Three-index conditions on a few orbitals: quartet AlN⁺, (7e, 8o)

The bond length is set to 2.10 Å. H is the Coulomb Hamiltonian of 7 electrons in the 8 natural orbitals of a ⁴A₂ CASSCF/cc-pVTZ solution, with 6 inner orbitals (4 a₁, 1 b₁, 1 b₂) kept full. This finite model is defined by its integrals in double precision, and its lower bounds say nothing about the continuum.

Orbitals (C2v labels; main atomic weights):
1 (a₁): N 2sσ
2 (a₁): σ; Al 3s 79%, N 2p 17%
3 (a₁): mixed σ; N 2p 72%, Al 3s 15%
4 (b₁), 5 (b₂): N 2pπ
6 (b₁), 7 (b₂): Al 3pπ
8 (a₁): σ*; Al 3p 70%, N 2p 9%, non-valence 13%

The determinant Φ with occupations |22111000⟩ and unpaired spins up lies at −296.0441 hartree. E is H's lowest quartet eigenvalue, in millihartree (mEh) from there, and −E will be called the correlation energy. On which orbitals must T1 and T2′ be imposed to mend the DQG lower bound?

Energy bounds are rounded outwards (lower ones down, upper ones up). The gaps and percentages that follow come from the printed numbers.

⟨H⟩ is linear in the one- and two-electron density matrices (the moments), so its minimum under conditions that every state obeys is a lower bound, here certified in interval arithmetic. The minimizing moments are called the optimum. With annihilators a, occupations n = a†a and their total N, ⟨B†B⟩ ≥ 0 for any linear combination B of monomials aa (D), a†a† (Q) or a†a (G). For aaa (T1) or a†aa (T2), the three-electron terms cancel in ⟨B†B + BB†⟩ ≥ 0. T2′ is ⟨B†B + CC†⟩ ≥ 0, where C is of type a†aa and B adds single annihilators to it. With S_z = S = 3/2, the sum rules are ⟨X(N↑ − 5)⟩ = ⟨X(N↓ − 2)⟩ = ⟨XS₊⟩ = 0 for X = 1 or a†a.

Full CI (352 ⁴A₂ functions) gives a state Ψ with the leading weights |22111000⟩ 0.922, |21111001⟩ 0.018, |20111200⟩ 0.014, |20111020⟩ 0.014, |20111002⟩ 0.0042, |21011200⟩ 0.0042 and occupations 1.991, 1.892, 1.000, 0.998, 0.998, 0.044, 0.044, 0.034. Ψ proves E ≤ −54.7901 and is numerically exact, so a lower bound's gap to that is its own slack. DQG gives E ≥ −59.78 in 0.6 s, a gap of 4.9899 mEh, or 9.1% of the correlation energy.

Restricted to k orbitals, T1 and T2′ are matrices with one row for each operator, or C(2k,3) + 2k C(2k,2) + 2k rows. The DQG optimum, with (uncertified) occupations 1.985, 1.885, 1.001, 0.998, 0.998, 0.048, 0.048, 0.039, violates them by over 10⁻⁵ on 0 of the 28 pairs, 13 of the 56 triples and 51 of the 70 quadruples of orbitals. An eigenvalue is the least value of a condition's mean square over B with coefficients of norm 1. Each line below adds the conditions on one of the most violated sets to DQG, or on all sets of a size at once, as separate matrices.
orbitals | rows | lowest eigenvalue | E ≥ | DQG gap closed
{1,2,8} | 116 | −0.0045 | −59.45 | 6.6%
{4,6,7} | 116 | −0.0017 | −59.76 | 0.4%
{5,6,7} | 116 | −0.0017 | −59.76 | 0.4%
{1,2,3,8} | 288 | −0.0066 | −58.66 | 22%
{1,2,6,8} | 288 | −0.0046 | −59.44 | 6.8%
{1,2,7,8} | 288 | −0.0046 | −59.44 | 6.8%
{1,2,4,8} | 288 | −0.0045 | −59.44 | 6.8%
all pairs | 896 | – | −59.78 | 0%
all triples | 6496 | – | −59.40 | 7.6%

Now grow the best of those quadruples, 1 [N 2sσ], 2 [σ], 3 [mixed σ] and 8 [σ*], by adding each time the orbital that exposes the lowest eigenvalue. The DQG optimum violates T1 on the set. Take B₁ = a₂↓a₂↑a₁↓, B₂ = a₃↑a₂↓a₁↓, B₃ = a₈↑a₃↓a₁↓ and B₄ = a₈↑a₂↓a₁↓ (braces are anticommutators).
rounded mean of | Ψ | DQG
{B₁†, B₁} = n₁↓n₂↑n₂↓ + (1−n₁↓)(1−n₂↑)(1−n₂↓) = 1 − n₁↓ − n₂↑ − n₂↓ + n₁↓n₂↑ + n₁↓n₂↓ + n₂↑n₂↓ | 0.9229 | 0.9231
{B₂†, B₂} = n₁↓n₂↓n₃↑ + (1−n₁↓)(1−n₂↓)(1−n₃↑) | 0.9251 | 0.9195
{B₃†, B₃} = n₁↓n₃↓n₈↑ + (1−n₁↓)(1−n₃↓)(1−n₈↑) | 0.0151 | 0.0141
{B₄†, B₄} = n₁↓n₂↓n₈↑ + (1−n₁↓)(1−n₂↓)(1−n₈↑) | 0.0057 | 0.0055
{B₁†, B₂} = −[n₁↓n₂↓ − (1−n₁↓)(1−n₂↓)]a†₂↑a₃↑ = (1 − n₁↓ − n₂↓)a†₂↑a₃↑ | 0.0001 | −0.0013
{B₁†, B₃} = [n₁↓ + (1−n₁↓)]a†₂↑a†₂↓a₈↑a₃↓ = a†₂↑a†₂↓a₈↑a₃↓ | 0.0186 | 0.0269
{B₁†, B₄} = −[n₁↓n₂↓ − (1−n₁↓)(1−n₂↓)]a†₂↑a₈↑ = (1 − n₁↓ − n₂↓)a†₂↑a₈↑ | −0.0515 | −0.0547
{B₂†, B₃} = [n₁↓ + (1−n₁↓)]a†₂↓a†₃↑a₈↑a₃↓ = a†₂↓a†₃↑a₈↑a₃↓ | −0.1058 | −0.1097
{B₂†, B₄} = [n₁↓n₂↓ − (1−n₁↓)(1−n₂↓)]a†₃↑a₈↑ = −(1 − n₁↓ − n₂↓)a†₃↑a₈↑ | 0.0046 | 0.0086
{B₃†, B₄} = [n₁↓n₈↑ − (1−n₁↓)(1−n₈↑)]a†₃↓a₂↓ = −(1 − n₁↓ − n₈↑)a†₃↓a₂↓ | −0.0005 | −0.0006
For B = B₁ − 2B₂ − 14B₃ + 9B₄, the last column gives ⟨B†B + BB†⟩ = 0.9231 + 4×0.9195 + 196×0.0141 + 81×0.0055 + 4×0.0013 − 28×0.0269 − 18×0.0547 − 56×0.1097 − 36×0.0086 + 252×0.0006 = −0.2240, against 0.6320 in Ψ.
The DQG optimum violates T2′ on the set. Take B₁ = n₂↑a₁↓, B₂ = a†₈↓a₂↓a₁↓ and B₃ = a†₂↑a₈↑a₁↓.
rounded mean of | Ψ | DQG
{B₁†, B₁} = n₁↓n₂↑ + (1−n₁↓)n₂↑ = n₂↑ | 0.9620 | 0.9620
{B₂†, B₂} = n₁↓n₂↓(1−n₈↓) + (1−n₁↓)(1−n₂↓)n₈↓ | 0.9267 | 0.9214
{B₃†, B₃} = n₁↓(1−n₂↑)n₈↑ + (1−n₁↓)n₂↑(1−n₈↑) | 0.0108 | 0.0052
{B₁†, B₂} = [n₁↓n₂↑ + (1−n₁↓)n₂↑]a†₈↓a₂↓ = n₂↑a†₈↓a₂↓ | −0.0539 | −0.0544
{B₁†, B₃} = n₁↓a†₂↑a₈↑ | 0.0568 | 0.0590
{B₂†, B₃} = [n₁↓ + (1−n₁↓)]a†₂↑a†₂↓a₈↓a₈↑ = a†₂↑a†₂↓a₈↓a₈↑ | −0.0621 | −0.0643
For B = B₁ − B₂ − 12B₃, the last column gives ⟨B†B + BB†⟩ = 0.9620 + 0.9214 + 144×0.0052 + 2×0.0544 − 24×0.0590 − 24×0.0643 = −0.2182, against 0.6981 in Ψ. With 288 rows on {1,2,3,8} (1.2 s), E ≥ −58.66: 22% of the DQG gap is closed.

Adding orbital 4, 5, 6 or 7 would expose an eigenvalue of −0.00052, −0.00052, −0.00068 or −0.00068, so 6 [Al 3pπ] is next. With 580 rows on {1,2,3,6,8} (1.6 s), E ≥ −58.60: 24% of the DQG gap is closed.

Adding orbital 4, 5 or 7 would expose an eigenvalue of −0.0026, −0.00083 or −0.0029, so 7 [Al 3pπ] is next. The previous optimum violates T1 on the enlarged set. Take B₁ = a₇↑a₆↑a₃↑, B₂ = a₇↑a₆↑a₂↑ and B₃ = a₇↑a₆↑a₁↑.
rounded mean of | Ψ | optimum
{B₁†, B₁} = n₃↑n₆↑n₇↑ + (1−n₃↑)(1−n₆↑)(1−n₇↑) = 1 − n₃↑ − n₆↑ − n₇↑ + n₃↑n₆↑ + n₃↑n₇↑ + n₆↑n₇↑ | 0.01278 | 0.01241
{B₂†, B₂} = n₂↑n₆↑n₇↑ + (1−n₂↑)(1−n₆↑)(1−n₇↑) | 0.00791 | 0.00534
{B₃†, B₃} = n₁↑n₆↑n₇↑ + (1−n₁↑)(1−n₆↑)(1−n₇↑) | 0.00146 | 0.00121
{B₁†, B₂} = [n₆↑n₇↑ − (1−n₆↑)(1−n₇↑)]a†₃↑a₂↑ = −(1 − n₆↑ − n₇↑)a†₃↑a₂↑ | 0.00284 | 0.00181
{B₁†, B₃} = [n₆↑n₇↑ − (1−n₆↑)(1−n₇↑)]a†₃↑a₁↑ = −(1 − n₆↑ − n₇↑)a†₃↑a₁↑ | 0.00149 | 0.00117
{B₂†, B₃} = [n₆↑n₇↑ − (1−n₆↑)(1−n₇↑)]a†₂↑a₁↑ = −(1 − n₆↑ − n₇↑)a†₂↑a₁↑ | −0.00104 | −0.00257
For B = B₁ − 2B₂ − 4B₃, the last column gives ⟨B†B + BB†⟩ = 0.01241 + 4×0.00534 + 16×0.00121 − 4×0.00181 − 8×0.00117 − 16×0.00257 = −0.00459, against 0.02786 in Ψ.
The previous optimum violates T2′ on the enlarged set. Take B₁ = a†₃↑a₇↑a₃↓, B₂ = a†₂↑a₈↓a₇↑, B₃ = a†₂↑a₇↑a₃↓ and B₄ = a†₈↑a₇↑a₂↓.
rounded mean of | Ψ | optimum
{B₁†, B₁} = (1−n₃↑)n₃↓n₇↑ + n₃↑(1−n₃↓)(1−n₇↑) = n₃↑ − n₃↑n₃↓ − n₃↑n₇↑ + n₃↓n₇↑ | 0.9506 | 0.9465
{B₂†, B₂} = (1−n₂↑)n₇↑n₈↓ + n₂↑(1−n₇↑)(1−n₈↓) | 0.9466 | 0.9445
{B₃†, B₃} = (1−n₂↑)n₃↓n₇↑ + n₂↑(1−n₃↓)(1−n₇↑) | 0.9341 | 0.9327
{B₄†, B₄} = n₂↓n₇↑(1−n₈↑) + (1−n₂↓)(1−n₇↑)n₈↑ | 0.0183 | 0.0156
{B₁†, B₂} = [n₇↑ + (1−n₇↑)]a†₂↑a†₃↓a₈↓a₃↑ = a†₂↑a†₃↓a₈↓a₃↑ | −0.0071 | −0.0070
{B₁†, B₃} = −[n₃↓n₇↑ − (1−n₃↓)(1−n₇↑)]a†₂↑a₃↑ = (1 − n₃↓ − n₇↑)a†₂↑a₃↑ | −0.0091 | −0.0073
{B₁†, B₄} = −[n₇↑ + (1−n₇↑)]a†₃↓a†₈↑a₃↑a₂↓ = −a†₃↓a†₈↑a₃↑a₂↓ | 0.1058 | 0.1052
{B₂†, B₃} = −[(1−n₂↑)n₇↑ − n₂↑(1−n₇↑)]a†₈↓a₃↓ = (n₂↑ − n₇↑)a†₈↓a₃↓ | −0.0008 | 0.0008
{B₂†, B₄} = [n₇↑ + (1−n₇↑)]a†₈↑a†₈↓a₂↓a₂↑ = a†₈↑a†₈↓a₂↓a₂↑ | −0.0621 | −0.0622
{B₃†, B₄} = [n₇↑ + (1−n₇↑)]a†₃↓a†₈↑a₂↓a₂↑ = a†₃↓a†₈↑a₂↓a₂↑ | 0.0186 | 0.0239
For B = 3B₁ − 2B₂ + B₃ − 26B₄, the last column gives ⟨B†B + BB†⟩ = 9×0.9465 + 4×0.9445 + 0.9327 + 676×0.0156 + 12×0.0070 − 6×0.0073 − 156×0.1052 − 4×0.0008 − 104×0.0622 − 52×0.0239 = −0.3110, against 1.7501 in Ψ. With 1,024 rows on {1,2,3,6,7,8} (2.2 s), E ≥ −57.92: 37% of the DQG gap is closed.

Adding orbital 4 or 5 would expose an eigenvalue of −0.0022 or −0.0022, so 4 [N 2pπ] is next. The previous optimum violates T1 on the enlarged set. Take B₁ = a₆↑a₄↓a₃↓, B₂ = a₆↓a₄↑a₁↓ and B₃ = a₄↓a₄↑a₁↓, with {B₁†, B₂} = 0.
rounded mean of | Ψ | optimum
{B₁†, B₁} = n₃↓n₄↓n₆↑ + (1−n₃↓)(1−n₄↓)(1−n₆↑) = 1 − n₃↓ − n₄↓ − n₆↑ + n₃↓n₄↓ + n₃↓n₆↑ + n₄↓n₆↑ | 0.95521 | 0.95070
{B₂†, B₂} = n₁↓n₄↑n₆↓ + (1−n₁↓)(1−n₄↑)(1−n₆↓) | 0.01913 | 0.02068
{B₃†, B₃} = n₁↓n₄↑n₄↓ + (1−n₁↓)(1−n₄↑)(1−n₄↓) | 0.00172 | 0.00188
{B₁†, B₃} = −[n₄↓ + (1−n₄↓)]a†₃↓a†₆↑a₄↑a₁↓ = −a†₃↓a†₆↑a₄↑a₁↓ | 0.01373 | 0.01972
{B₂†, B₃} = [n₁↓n₄↑ − (1−n₁↓)(1−n₄↑)]a†₆↓a₄↓ = −(1 − n₁↓ − n₄↑)a†₆↓a₄↓ | 0.00494 | 0.00615
For B = B₁ + 9B₂ − 31B₃, the last column gives ⟨B†B + BB†⟩ = 0.95070 + 81×0.02068 + 961×0.00188 − 62×0.01972 − 558×0.00615 = −0.22188, against 0.54988 in Ψ.
The previous optimum violates T2′ on the enlarged set. Take B₁ = a†₆↓a₇↑a₆↑ and B₂ = a†₄↓a₇↑a₆↑.
rounded mean of | Ψ | optimum
{B₁†, B₁} = n₆↑(1−n₆↓)n₇↑ + (1−n₆↑)n₆↓(1−n₇↑) = n₆↓ − n₆↑n₆↓ + n₆↑n₇↑ − n₆↓n₇↑ | 0.0006 | 0.0010
{B₂†, B₂} = (1−n₄↓)n₆↑n₇↑ + n₄↓(1−n₆↑)(1−n₇↑) | 0.0012 | 0.0002
{B₁†, B₂} = −[n₆↑n₇↑ − (1−n₆↑)(1−n₇↑)]a†₄↓a₆↓ = (1 − n₆↑ − n₇↑)a†₄↓a₆↓ | −0.0001 | 0.0010
In the last column the cross term's size exceeds the Cauchy–Schwarz limit √(0.0010×0.0002) = 0.0004. For B = B₁ − B₂, ⟨B†B + BB†⟩ = 0.0010 + 0.0002 − 2×0.0010 = −0.0008, against 0.0020 in Ψ. With 1,652 rows on {1,2,3,4,6,7,8} (4.8 s), E ≥ −57.01: 56% of the DQG gap is closed.

Orbital 5 [N 2pπ] comes last. With 2,496 rows on {1,2,3,4,5,6,7,8} (12 s), E ≥ −54.9361: 97% of the DQG gap is closed, and 0.1460 mEh (0.27% of the correlation energy) is left.

So 7 of the 8 orbitals, with 66% of the rows, bring 57% of what all 8 gain.